Lowest level of a decomino with free and repulsive walls

· · A B ·
C D E F G
H I J · ·

In the union of these 10 unit squares, a particle has the energy ∫|∇ψ|² + ∮αψ², so that ∂ψ/∂n + αψ = 0 on the boundary. Here α = 5 along the left of CH, the bottom of HIJ and the right of B; and α = 0 (free, or Neumann) on every other wall. Bound the lowest eigenvalue λ, in the continuum. Where is the coarse lower bound's slack?

Bounds are rounded outwards (lower ones down, upper ones up). Gaps come from the printed bounds.

A constant ψ gives λ ≤ (5×6)/10 = 3. Along a straight run of squares, the energy per unit probability is at least the lowest level of an interval with the same length and end coefficients.

direction | runs | length | α at the ends | level ≥
along x | AB | 2 | 0, 5 | 0.510
along x | CDEFG | 5 | 0, 5 | 0.091
along x | HIJ | 3 | 0, 5 | 0.241
along y | AEJ | 3 | 0, 5 | 0.241
along y | BF | 2 | 0, 0 | 0
along y | CH, DI | 2 | 0, 5 | 0.510
along y | G | 1 | 0, 0 | 0

No square's two runs are cheaper than F's, so slicing gives λ ≥ 0.091.

From above, try a piecewise bilinear ψ with these corner values:

 ·  · 20 16  1  ·
 1  8 15 16 10 20
 1  6 10 13 19 18
 0  1  2  2  ·  ·

Summed over A to J, ∫|∇ψ|² = (76 + 864 + 226 + 264 + 124 + 198 + 316 + 124 + 300 + 564)/6 = 1528/3 and ∫ψ² = (10132 + 4572 + 688 + 3552 + 6622 + 7632 + 10228 + 202 + 960 + 1920)/36 = 11627/9. The integral of ψ² is 45 where α = 5. So λ ≤ 6609/11627 ≤ 0.5685.

Hersch's method gives each shared edge its own number p, and adds p∫ψ² over that edge to the energy on one side and −p∫ψ² on the other, which changes nothing in total. Each square then separates into intervals with these Robin coefficients at their ends (α at walls), and λ is at least the lowest square's level. The table gives each interval's two coefficients and its ground state, with rounded constants and coordinates measured within the square, and adds up the exact levels, each rounded down.

square | x ends: ground state | y ends: ground state | level ≥
A | (0, 0.18): cos(0.412x) | (0.22, 0): cos(0.453(1−y)) | 0.169 + 0.204 = 0.373
B | (−0.18, 5): sin(1.19(1−x) + 0.23) | (−0.78, 0): cosh(1.02(1−y)) | 1.409 − 1.032 = 0.377
C | (5, −0.88): sinh(0.344x + 0.069) | (0.62, 0): cos(0.715(1−y)) | −0.119 + 0.510 = 0.391
D | (0.88, −0.57): sinh(0.417x + 0.51) | (0.67, 0): cos(0.737(1−y)) | −0.174 + 0.543 = 0.369
E | (0.57, −0.35): sin(0.138x + 0.24) | (0.84, −0.22): cos(0.599y − 0.95) | 0.019 + 0.359 = 0.378
F | (0.35, −0.43): cosh(0.487x + 0.91) | (0, 0.78): cos(0.783y) | −0.237 + 0.613 = 0.376
G | (0.43, 0): cos(0.612(1−x)) | (0, 0): 1 | 0.374
H | (5, −0.88): sinh(0.344x + 0.069) | (5, −0.62): sin(0.714y + 0.14) | −0.119 + 0.509 = 0.390
I | (0.88, −0.47): sinh(0.0563x + 0.064) | (5, −0.67): sin(0.628y + 0.12) | −0.004 + 0.394 = 0.390
J | (0.47, 0): cos(0.636(1−x)) | (5, −0.84): sinh(0.130y + 0.026) | 0.404 − 0.017 = 0.387

Hence λ ≥ 0.369, set by D. Subdividing tightens this. Each row below uses the optimal p on its grid for the lower bound, and Rayleigh–Ritz with piecewise biquadratic functions for the upper one. Graded parts grow as 1:3:5:… from both ends.

parts per side | numbers p | functions | lower | upper | gap/upper | time
1 | 12 | 57 | 0.376 | 0.488 | 23% | 6 ms
2 equal | 64 | 193 | 0.421 | 0.473 | 11% | 10 ms
4 graded | 288 | 705 | 0.448 | 0.464 | 3.4% | 30 ms
8 graded | 1216 | 2689 | 0.4578 | 0.4618 | 0.87% | 0.2 s
16 graded | 4992 | 10497 | 0.4604 | 0.4615 | 0.24% | 0.4 s

With undivided squares, the best p makes all 10 levels equal, and their Lagrange multipliers act as probabilities. On the best trial state the 10 inequalities have a total slack of 0.4615 − 0.376 ≈ 0.086. The shares, uncertified, are:

square | multiplier | trial probability | slack
G | 40.2% | 34.4% | 16.1%
F | 20.7% | 19.0% | 27.3%
A | 15.4% | 16.2% | 3.1%
E | 9.4% | 11.6% | 9.9%
B | 7.4% | 8.4% | 42.1%
D | 3.2% | 4.9% | 0.6%
J | 2.0% | 3.0% | 0.9%
I | 0.9% | 1.3% | <0.1%
C | 0.6% | 0.9% | <0.1%
H | 0.2% | 0.3% | <0.1%